The 4dδ level of NH⁷⁺ at R = 0.8 bohr

An electron in ℝ³ has H = −½Δ − 7/r_A − 1/r_B in atomic units, with A and B fixed 0.8 apart. In ξ = (r_A+r_B)/0.8 and η = (r_B−r_A)/0.8, 4dδ has axial angular momentum m = 2, one node in ξ and no node in η. We enclose the 4dδ eigenvalue E.

Bounds are rounded outwards (lower ones down, upper ones up). Gaps and percentages come from the printed numbers, unless stated otherwise.

At R = 0 the level is the 4d state of charge 8, at −2. At large R, 4dδ becomes A's n = 4 parabolic state with n₁ = 1, n₂ = 0, at −49/32. The united-atom series −2 + (2/15)R² estimates −1.915, without proof.

With E = −(25/8)p², 2r_Ar_B(H−E) splits into
X = −∂(ξ²−1)∂ + 4/(ξ²−1) + p²(ξ²−1) − 6.4ξ on ξ > 1 and Y = −∂(1−η²)∂ + 4/(1−η²) + p²(1−η²) − 4.8η on |η| < 1.
Let α be X's second eigenvalue, and β Y's lowest. Both grow with p, and they cancel at the p of 4dδ. So any p and λ with α ≥ λ ≥ −β prove E ≥ −(25/8)p², and the reverse inequalities prove the reverse.

For a lower bound take p = 0.79 and λ = −5.95, and put ν = 6.4/2p = 320/79 and x = 1.58(ξ−1). Expand in Laguerre functions, f = x e^(−x/2) Σ cₖLₖ⁽²⁾(x), whose squared norms go as the binomials C(k+2,2). X is the diagonal 3.16(k+3/2) − ν(ν−1) − 6.4, plus D†D with D = x d/dx + x/2 − 241/79, minus 3.16/(x+3.16). D†D is a sum of squares that link neighbouring k. The last term is −1 plus more squares, since f²x/(x+3.16) is the minimum of (f−d)² + xd²/3.16 over a second series d with coefficients dₖ. Dropping the squares that reach k ≥ 3 can only lower X + 5.95. It leaves a diagonal tail ≥ 0.413 and this form, exact in the proof and rounded here:
−9.067c₀² − 17.72c₁² − 16.48c₂² + (2.051c₀ + 3c₁)² + 3(1.051c₁ + 4c₂)² + (c₀ − d₀)² + 3(c₁ − d₁)² + 6(c₂ − d₂)² + 0.9494(d₀ − d₁)² + 3.797(d₁ − d₂)².
Gaussian elimination, here and below on the exact form, gives the pivots 1.95 (d₀), −4.37 (c₀), 7.34 (d₁), 4.39 (c₁), 7.00 (d₂), 1.28 (c₂). Each negative one counts an eigenvalue under λ, and with one negative pivot, α ≥ −5.95.

On series Σ (2l+1)uₗPₗ⁽²⁾(η) of associated Legendre functions, Y − 5.95 has the form Σ C(l+2,4)[(2l+1)(l²+l−10.75)uₗ² + 4.8(l+3)(uₗ−uₗ₊₁)² + 0.6241(l+3)(l+4)(uₗ−uₗ₊₂)²/(2l+3)]. Dropping the squares that reach l ≥ 6 leaves a tail ≥ 31.25 and this symmetric 4×4 band matrix:
l | diagonal | to l+1 | to l+2 | pivot
2 | 2.925 | −24 | −2.675 | 2.92
3 | 226.3 | −144 | −14.56 | 29.4
4 | 1899 | −504 | – | 959
5 | 7930 | – | – | 7564
With no negative pivot, β ≥ 5.95 and E ≥ −(25/8)(0.79)² ≥ −1.951.

For an upper bound keep every square, but set the coefficients with k ≥ 3 or l ≥ 6 to zero, which can only raise α and β. At p = 0.785, λ = −6 and ν = 640/157, X + 6 gives
−9.231c₀² − 18.27c₁² − 17.71c₂² + (2.076c₀ + 3c₁)² + 3(1.076c₁ + 4c₂)² + 6(0.07643c₂)² + (c₀ − d₀)² + 3(c₁ − d₁)² + 6(c₂ − d₂)² + 0.9554(d₀ − d₁)² + 3.822(d₁ − d₂)² + 9.554d₂²,
with pivots 1.96 (d₀), −4.43 (c₀), 7.36 (d₁), 4.12 (c₁), 16.5 (d₂), −4.21 (c₂), so α < −6. Y − 6 gives Σ C(l+2,4)[(2l+1)(l²+l−10.8)uₗ² + 4.8(l+3)(uₗ−uₗ₊₁)² + 0.616225(l+3)(l+4)(uₗ−uₗ₊₂)²/(2l+3)], which is about −997 at (u₂, u₃, u₄, u₅) = (100, 11, 1, 0). So β < 6 and E < −1.925.

Keeping N Laguerre and L Legendre terms, and tuning p, gives these bounds on E. The spreads are the distances between the two bounds on α, and on β, at the true p.
N | L | α spread | β spread | lower | upper | gap/(−E) | time
0 | 0 | – | – | −4.02 | none | – | 6 ms
3 | 2 | 0.0008 | 1 | −2.12 | −1.93 | 9.8% | 8 ms
3 | 4 | 0.0008 | 0.001 | −1.94111 | −1.94083 | 0.014% | 9 ms
4 | 6 | 4×10⁻⁵ | 1×10⁻⁷ | −1.9409078 | −1.9409022 | 0.00029% | 10 ms
5 | 6 | 4×10⁻⁶ | 1×10⁻⁷ | −1.94090530 | −1.94090471 | 3.0×10⁻⁵% | 7 ms
6 | 6 | 6×10⁻⁷ | 1×10⁻⁷ | −1.940905035 | −1.940904935 | 5.2×10⁻⁶% | 9 ms
The first row, with no squares, solves 10p + 3.2/p − 10.24/p² = 6.2. With long cuts but one whole group of squares omitted, the bound is −2.72 without 4.8(1−η) (40% too low), −2.68 without D†D (38% too low), −2.021 without p²(1−η²) (4.1% too low) and −2.015 without the differences of the dₖ (3.8% too low). The estimate −1.915 was 1.3% too high.

Uncertified, the eigenfunctions of X and Y for 4dδ have ⟨ξ⟩ = 3.937, ⟨ξ²⟩ = 21.79, ⟨η⟩ = 0.220 and ⟨η²⟩ = 0.175. So ⟨1/r_A⟩ = (5/2)(3.937 + 0.220)/(21.79 − 0.175) = 0.481, ⟨1/r_B⟩ = (5/2)(3.937 − 0.220)/(21.79 − 0.175) = 0.430. Their unrounded values give ⟨−½Δ⟩ = 1.85 and, by the virial theorem, dE/dR = 0.11.

Changing the number of η nodes from 0, cuts that reach a gap of 0.01% before rounding give:
level | ξ, η nodes | p | N | L | E
4dδ | 1, 0 | 0.79 | 3 | 5 | [−1.9410, −1.9408]
5fδ | 1, 1 | 0.64 | 5 | 5 | [−1.2782, −1.2781]
6gδ | 1, 2 | 0.53 | 7 | 6 | [−0.89030, −0.89028]
7hδ | 1, 3 | 0.46 | 9 | 7 | [−0.65384, −0.65383]
8iδ | 1, 4 | 0.40 | 12 | 7 | [−0.50040, −0.50037]